Stability against breakup of t d p K⁻ μ⁻

Five point charges move in continuous three-dimensional space, with H = Σ pᵢ²/2mᵢ + Σᵢ<ⱼ qᵢqⱼ/rᵢⱼ and ħ = 1. Particles 1 to 5 are t, d, p, K⁻, μ⁻, with charges +1, +1, +1, −1, −1 and masses 26.58, 17.75, 8.88, 4.672, 1 in muon masses, so that energies are in muonic hartree. Only Coulomb forces act, and nothing decays. E is the bottom of the spectrum, at zero total momentum. Labels such as 14 name groups of particles. Is there a bound state, and by how much?

All bounds are rounded outwards (lower ones down, upper ones up). Percentages come from the printed numbers and, except the first trial function's, are rounded down.

By the HVZ theorem the continuum starts at the lowest breakup into two fragments. A trial energy proves binding only against lower bounds on those. A fragment with no attraction counts as 0, and a pair with attraction −g/r and ν = 1/mᵢ + 1/mⱼ has −g²/(2ν). Triples are bounded below by a verified local energy (Barta) or by their pairs, and quadruples by a splitting into triples. Upper bounds come from Gaussians or from their own breakups. Rounded outwards:
14 (t K⁻): g = 1, ν = 1/26.58 + 1/4.672, energy [−1.98679, −1.98678]
15 (t μ⁻): g = 1, ν = 1/26.58 + 1, energy [−0.48188, −0.48187]
24 (d K⁻): g = 1, ν = 1/17.75 + 1/4.672, energy [−1.84926, −1.84925]
25 (d μ⁻): g = 1, ν = 1/17.75 + 1, energy [−0.47334, −0.47333]
34 (p K⁻): g = 1, ν = 1/8.88 + 1/4.672, energy [−1.53068, −1.53067]
35 (p μ⁻): g = 1, ν = 1/8.88 + 1, energy [−0.44940, −0.44939]
124 (t d K⁻): [−2.08680, −2.07829], at least 4.6% below its pair 14
125 (t d μ⁻): [−0.53992, −0.53857], at least 11% below its pair 15
134 (t p K⁻): [−1.99536, −1.98799], at least 0.060% below its pair 14
135 (t p μ⁻): [−0.52130, −0.51986], at least 7.8% below its pair 15
145 (t K⁻ μ⁻): [−1.98998, −1.98678], not shown to be below its pair 14
234 (d p K⁻): [−1.87090, −1.85846], at least 0.49% below its pair 24
235 (d p μ⁻): [−0.51419, −0.51269], at least 8.3% below its pair 25
245 (d K⁻ μ⁻): [−1.85212, −1.84925], not shown to be below its pair 24
345 (p K⁻ μ⁻): [−1.53344, −1.53067], not shown to be below its pair 34
1234 (t d p K⁻): [−2.80804, −2.07829]
1235 (t d p μ⁻): [−0.83810, −0.53857]
1245 (t d K⁻ μ⁻): [−2.90067, −2.56503]
1345 (t p K⁻ μ⁻): [−2.69421, −2.44451]
2345 (d p K⁻ μ⁻): [−2.57739, −2.31785]

The breakups are:
fragments | their charges | energy
1245 + 3 | 0, +1 | [−2.90067, −2.56503]
124 + 35 | +1, 0 | [−2.53620, −2.52768]
235 + 14 | +1, 0 | [−2.50098, −2.49947]
134 + 25 | +1, 0 | [−2.46870, −2.46132]
1345 + 2 | 0, +1 | [−2.69421, −2.44451]
135 + 24 | +1, 0 | [−2.37056, −2.36911]
234 + 15 | +1, 0 | [−2.35278, −2.34033]
2345 + 1 | 0, +1 | [−2.57739, −2.31785]
1234 + 5 | +2, −1 | [−2.80804, −2.07829]
125 + 34 | +1, 0 | [−2.07060, −2.06924]
145 + 23 | −1, +2 | [−1.98998, −1.98678]
245 + 13 | −1, +2 | [−1.85212, −1.84925]
345 + 12 | −1, +2 | [−1.53344, −1.53067]
1235 + 4 | +2, −1 | [−0.83810, −0.53857]
123 + 45 | +3, −2 | 0
The threshold is in [−2.90067, −2.56503].

A first trial function is exp(−Σ aᵢⱼrᵢⱼ²), with a₁₄ = 4.5, a₁₅ = 0.0038, a₂₄ = 0.026, a₂₅ = 0.25, a₃₄ = 0.018, a₃₅ = 0.0015 and the rest zero. Its kinetic energy is (3/2)Σaν ≈ (3/2)(4.5 × 0.2517 + 0.0038 × 1.038 + 0.026 × 0.2704 + 0.25 × 1.056 + 0.018 × 0.3267 + 0.0015 × 1.113) ≈ 2.123. Each ⟨1/r⟩ is √(8/(πΩ)), where Ω is the pair's resistance in a network of conductances aᵢⱼ: Ω₁₂ = 32.35, Ω₁₃ = 51.71, Ω₁₄ = 0.2221, Ω₁₅ = 34.97, Ω₂₃ = 78.82, Ω₂₄ = 32.18, Ω₂₅ = 3.932, Ω₃₄ = 51.49, Ω₃₅ = 80.94, Ω₄₅ = 34.80. The potential energy is 0.2806 + 0.2219 − 3.386 − 0.2698 + 0.1797 − 0.2813 − 0.8048 − 0.2224 − 0.1774 + 0.2705 ≈ −4.189. The total, about −2.066, is 29% short of −2.90067.

Sums of such Gaussians, with every aᵢⱼ locally optimized as a random search adds terms, under a growing cap on their widths, give in ball arithmetic the upper bounds U. Margins are relative, and rounded down.
Gaussians | U | margin below −2.90067 | below −2.56503 (no proof) | seconds
1 | −2.064 | −28.9% | −19.6% | 0.09
4 | −2.400 | −17.3% | −6.44% | 0.4
12 | −2.433 | −16.2% | −5.15% | 1.2
35 | −2.49729 | −14.0% | −2.65% | 2.4
100 | −2.60064 | −10.4% | 1.38% | 5.6
300 | −2.60621 | −10.2% | 1.60% | 26
With one Gaussian, this search didn't improve on the function above.

The best U is 0.041 below the fragments' own upper bound, but two upper bounds prove nothing. Binding stays unproved until 1245 + 3 and 1345 + 2 can be shown to lie above −2.60621. A separate splitting of H into triples gives E ≥ −4.0517, so the binding energy is at most 1.49.

In the last trial state (⟨1/r⟩ is rounded so as to raise the energy, and ⟨r⟩ is uncertified):
pairs | qᵢqⱼ | ⟨1/r⟩ | ⟨r⟩ | ⟨r⟩ of the pair alone
12 | +1 | 1.3781 | 0.890 | –
13 | +1 | 0.41707 | 2.83 | –
14 | −1 | 3.1684 | 0.517 | 0.377
15 | −1 | 0.74449 | 1.98 | 1.56
23 | +1 | 0.40303 | 2.88 | –
24 | −1 | 2.3348 | 0.726 | 0.406
25 | −1 | 0.77006 | 1.96 | 1.58
34 | −1 | 0.43209 | 2.84 | 0.490
35 | −1 | 0.65344 | 2.36 | 1.67
45 | +1 | 0.69278 | 2.03 | –